Quantum Max Cut on a graph with 14 vertices and 23 edges

On 14 qubits, hᵢⱼ = (1 − SWAPᵢⱼ)/2 projects on a singlet. Bound the top eigenvalue λ of Σ hᵢⱼ over the 23 edges 1–2, 1–4, 1–8, 2–3, 2–9, 3–4, 3–10, 4–5, 5–6, 5–10, 6–7, 6–11, 7–8, 7–13, 8–9, 9–10, 9–13, 10–11, 11–12, 11–14, 12–13, 12–14, 13–14.

Bounds are rounded outwards (lower ones down, upper ones up). Percentages come from the printed bounds, and the share of λ that the matching achieves is rounded down.

Any state's score bounds λ from below. A maximum cut, {1,3,5,7,9,11,14} | {2,4,6,8,10,12,13}, misses 11–14, 12–13, and scores 21/2 as a product state. Singlets on the matching 1–8, 2–9, 3–10, 4–5, 6–7, 11–14, 12–13 leave 1/4 on the other edges, and score 7 + 16/4 = 11.

From above, a star of d edges has Σh ≤ (d+1)/2, so the positive parts of 2⟨h⟩ − 1 form a fractional matching. Its dual, yᵢ + yⱼ ≥ 1 with y = 1/2 on every vertex, gives λ ≤ (23 + 7)/2 = 15.

Squares of Hermitian operators are nonnegative, and expand by h² = h and {hᵢⱼ, hᵢₖ} = (hᵢⱼ + hᵢₖ − hⱼₖ)/2. Images are under the 4 symmetries generated by (12 14) and (1 4)(2 3)(5 8)(6 7)(9 10)(11 13).
  (2 − (h₁,₂ + h₁,₄ + h₁,₈))² = 4 − 2(h₁,₂ + h₁,₄ + h₁,₈) − 0.5(h₂,₄ + h₂,₈ + h₄,₈), weight 55, 2 images
  (2 − (h₁,₂ + h₂,₃ + h₂,₉))² = 4 − 2(h₁,₂ + h₂,₃ + h₂,₉) − 0.5(h₁,₃ + h₁,₉ + h₃,₉), weight 55, 2 images
  (2 − (h₅,₆ + h₆,₇ + h₆,₁₁))² = 4 − 2(h₅,₆ + h₆,₇ + h₆,₁₁) − 0.5(h₅,₇ + h₅,₁₁ + h₇,₁₁), weight 55, 2 images
  (2 − (h₁,₈ + h₇,₈ + h₈,₉))² = 4 − 2(h₁,₈ + h₇,₈ + h₈,₉) − 0.5(h₁,₇ + h₁,₉ + h₇,₉), weight 55, 2 images
  (5 − 2(h₂,₉ + h₈,₉ + h₉,₁₀ + h₉,₁₃))² = 25 − 10(h₂,₉ + h₈,₉ + h₉,₁₀ + h₉,₁₃) − 2(h₂,₈ + h₂,₁₀ + h₂,₁₃ + h₈,₁₀ + h₈,₁₃ + h₁₀,₁₃), weight 11, 2 images
  (6 − 2(h₆,₁₁ + h₁₀,₁₁) − 3(h₁₁,₁₂ + h₁₁,₁₄))² = 36 − 12(h₆,₁₁ + h₁₀,₁₁) − 16.5(h₁₁,₁₂ + h₁₁,₁₄) − 2h₆,₁₀ − 3(h₆,₁₂ + h₆,₁₄ + h₁₀,₁₂ + h₁₀,₁₄) − 4.5h₁₂,₁₄, weight 9, 2 images
  (3 − 2(h₁₁,₁₂ + h₁₁,₁₄ + h₁₂,₁₄))² = 9 − 6(h₁₁,₁₂ + h₁₁,₁₄ + h₁₂,₁₄), weight 12, 2 images
The weighted sum is ≥ 0, with constant 2×55×4 + 2×55×4 + 2×55×4 + 2×55×4 + 2×11×25 + 2×9×36 + 2×12×9 = 3174. Dropping non-edges, each coefficient of −h should reach 220:
  1–2, 3–4: 2×55×2 = 220
  1–4: 2×55×2 = 220
  1–8, 4–5: 2×55×2 = 220
  2–3: 2×55×2 = 220
  2–9, 3–10: 55×2 + 11×10 = 220
  5–6, 7–8: 2×55×2 = 220
  5–10, 8–9: 55×2 + 11×10 = 220
  6–7: 2×55×2 = 220
  6–11, 7–13: 55×2 + 9×12 = 218, short by 2 each
  9–10: 2×11×10 = 220
  9–13, 10–11: 11×10 + 9×12 = 218, short by 2 each
  11–12, 11–14, 12–13, 13–14: 9×16.5 + 12×6 = 220.5
  12–14: 2×9×4.5 + 2×12×6 = 225
Since h ≤ 1, λ ≤ (3174 + 8)/220 < 14.4637.

Diagonalization certifies 13.4374 ≤ λ ≤ 13.4375. Measured from the lower end, the stars are 12% off and these squares 7.6%. At level k of a hierarchy, a semidefinite program finds the best sum of squares of degree-k polynomials in Paulis or swaps:
  Pauli level 1 (43 moments): λ ≤ 20.1039, 50% off
  swap level 1 (1210 moments, 1 s): λ ≤ 13.7832, 2.6% off
  Pauli level 2 (1210 moments, 1 s): λ ≤ 13.5525, 0.86% off

Uncertified ⟨h⟩ at swap level 1 (in brackets, the top eigenstate), for one edge of each symmetry class: 0.66 (0.68) on 1–2, 0.64 (0.62) on 1–4, 0.64 (0.63) on 1–8, 0.66 (0.66) on 2–3, 0.63 (0.58) on 2–9, 0.67 (0.63) on 5–6, 0.63 (0.64) on 5–10, 0.64 (0.53) on 6–7, 0.58 (0.75) on 6–11, 0.56 (0.52) on 9–10, 0.54 (0.65) on 9–13, 0.54 (0.25) on 11–12, 0.41 (1.00) on 12–14. The relaxation puts 17.591 on the 55 pairs within {1…11}, where a total spin ≥ 1/2 allows (11 − 1)(11 + 3)/8 = 17.5. That constraint with its symmetry images gives 13.7536, closing 9% of the gap.

By the printed squares alone, the matching achieves 11/14.4637 ≥ 76.0% of λ.